How a Zeeman field on H polarizes the rest of alane

Alane, AlH₃, is trigonal planar, in the yz plane with one bond along z. It has Al–H = 1.59 Å. Ĥ is the Coulomb Hamiltonian of 6 electrons (10 more are frozen) in 7 orbitals: 3a₁′² 2e′⁴ of Hartree–Fock (RHF) in cc-pVDZ, and the 4 virtual combinations closest to the STO-3G space. Its rounded integrals define a finite-basis problem, not the continuum one. Energies are in Eh, with totals counted from E(RHF) = −243.632 Eh. The Fock levels are 3a₁′ −0.569 (52% on H), 2e′ −0.430 (70% on H), 2a₂″ 0.186 (100% on Al), 4a₁′ 0.353 (52% on Al) and 3e′ 0.524 (70% on Al). Percentages are uncertified weights of orbitals on sets of like atoms and, below, of vectors in excitations i → a of the RHF determinant (only the largest are listed).

ψ is the lowest of 152 ¹A₁ states (in C₂v), with energy E₀. Let O_b be the valence spin S_z on atom b, in Löwdin-orthogonalized projections of the valence STO-3G functions. Adding −εO_a to Ĥ, where a is one of the H atoms, changes ⟨O_b⟩ by εR_b to first order. Bound R_b, first when b is one of the H atoms, 2 bonds away. Bounds are rounded outwards. Widths are taken from the printed bounds; other table entries, intermediate steps and diagnostics use unrounded values.

As an exception, the self-response's ratio to the uncoupled one comes from the printed numbers. Its range is rounded outwards.

R_b = 2⟨f|K⁻¹|g⟩, where K = Ĥ − E₀, and f and g are O_aψ and O_bψ, both triplets. An untimed diagonalization, then verified, supplies ψ and the gap in K ⪰ Δ for each symmetry in which f has a part:
symmetry | states | lowest state | Δ | f consists of | ‖f‖ | ‖g‖ | ⟨f, g⟩
³A₁ | 142 | 80% 2e′ → 4a₁′ | 0.387 | 50% 2e′ → 3e′ and 24% 3a₁′ → 4a₁′ | 0.2602 | 0.3718 | −0.0028
³B₂ | 152 | 80% 2e′ → 4a₁′ | 0.387 | 48% 2e′ → 4a₁′ and 28% 2e′ → 3e′ | 0.2656 | 0 | 0

For any x and y, with residuals r = f − Kx and s = g − Ky, J = ⟨f, y⟩ + ⟨x, s⟩ is off by ⟨r|K⁻¹|s⟩. As ‖2K⁻¹ − 1/Δ‖ ≤ 1/Δ, R_b lies in 2J + (⟨r, s⟩ ± ‖r‖‖s‖)/Δ, summed over symmetries (Barnsley–Robinson). With x = y = 0 this is (−0.002799 ± 0.2602×0.3718)/0.387 ≈ [−0.26, 0.25]. Taking x = f/ω, with f's mean excitation energy ω = 0.452 and 0.433, and y likewise, gives −0.0257 + (−0.002635 ± 0.04391×0.08197)/0.387 ≈ [−0.042, −0.023]. Later rows make J stationary in larger spaces: the span of O_cψ over all atoms c, or excitations of the determinant. Widths are relative to the uncertified R_b = −0.0346.
x and y | dimension | ms | 2J | centre shift | ± | R_b | relative width | R_a
x = y = 0 | 0 | 0.9 | 0 | −0.007 | 0.25 | [−0.26, 0.25] | 1470% | [0.00, 0.72]
x ∝ f, y ∝ g | 2 | 0.9 | −0.0257 | −0.0068 | 0.0093 | [−0.042, −0.023] | 55% | [0.625, 0.661]
span of all O_cψ | 3 | 2 | −0.0257 | −0.0074 | 0.0095 | [−0.043, −0.023] | 58% | [0.625, 0.661]
singles | 9 | 2 | −0.029 | −0.007 | 0.064 | [−0.11, 0.03] | 405% | [0.59, 0.79]
up to doubles | 57 | 2 | −0.031 | −0.005 | 0.06 | [−0.10, 0.03] | 376% | [0.60, 0.78]
up to triples | 165 | 2 | −0.03449 | −0.00026 | 0.00142 | [−0.0362, −0.0333] | 8.4% | [0.6443, 0.6487]
up to quadruples | 255 | 2 | −0.03458 | −0.00003 | 0.00081 | [−0.0355, −0.0338] | 4.9% | [0.6447, 0.6471]
up to quintuples | 291 | 2 | −0.0345953 | −0.0000023 | 0.0000023 | [−0.034600, −0.034595] | 0.014% | [0.645082, 0.645092]

Pooling the symmetries, with one gap and total norms, would make the doubles' interval 1.5 times as wide. The 3 vectors made from the correlated ψ give an interval 6.5 times narrower than the 57 excitations of the determinant.

For all atoms, beside the uncertified sum over uncoupled RHF orbitals:
b | bonds from H | ⟨f, g⟩ | uncoupled | x ∝ f, y ∝ g | span of all O_cψ | up to quintuples | first of all the trial spaces to fix the sign
H | 0 | 0.1382 | 0.255 | [0.625, 0.661] | [0.625, 0.661] | [0.645082, 0.645092] | x ∝ f, y ∝ g
Al | 1 | −0.1327 | −0.238 | [−0.584, −0.570] | [−0.584, −0.570] | [−0.575893, −0.575892] | x ∝ f, y ∝ g
H (×2) | 2 | −0.0028 | −0.009 | [−0.052, −0.016] | [−0.051, −0.015] | [−0.034603, −0.034592] | x ∝ f, y ∝ g

Alternation of the sign with the number of bonds provably fails at the H 2 bonds away. By the best bounds on R_a, the self-response is 2.52 to 2.53 times the uncoupled one.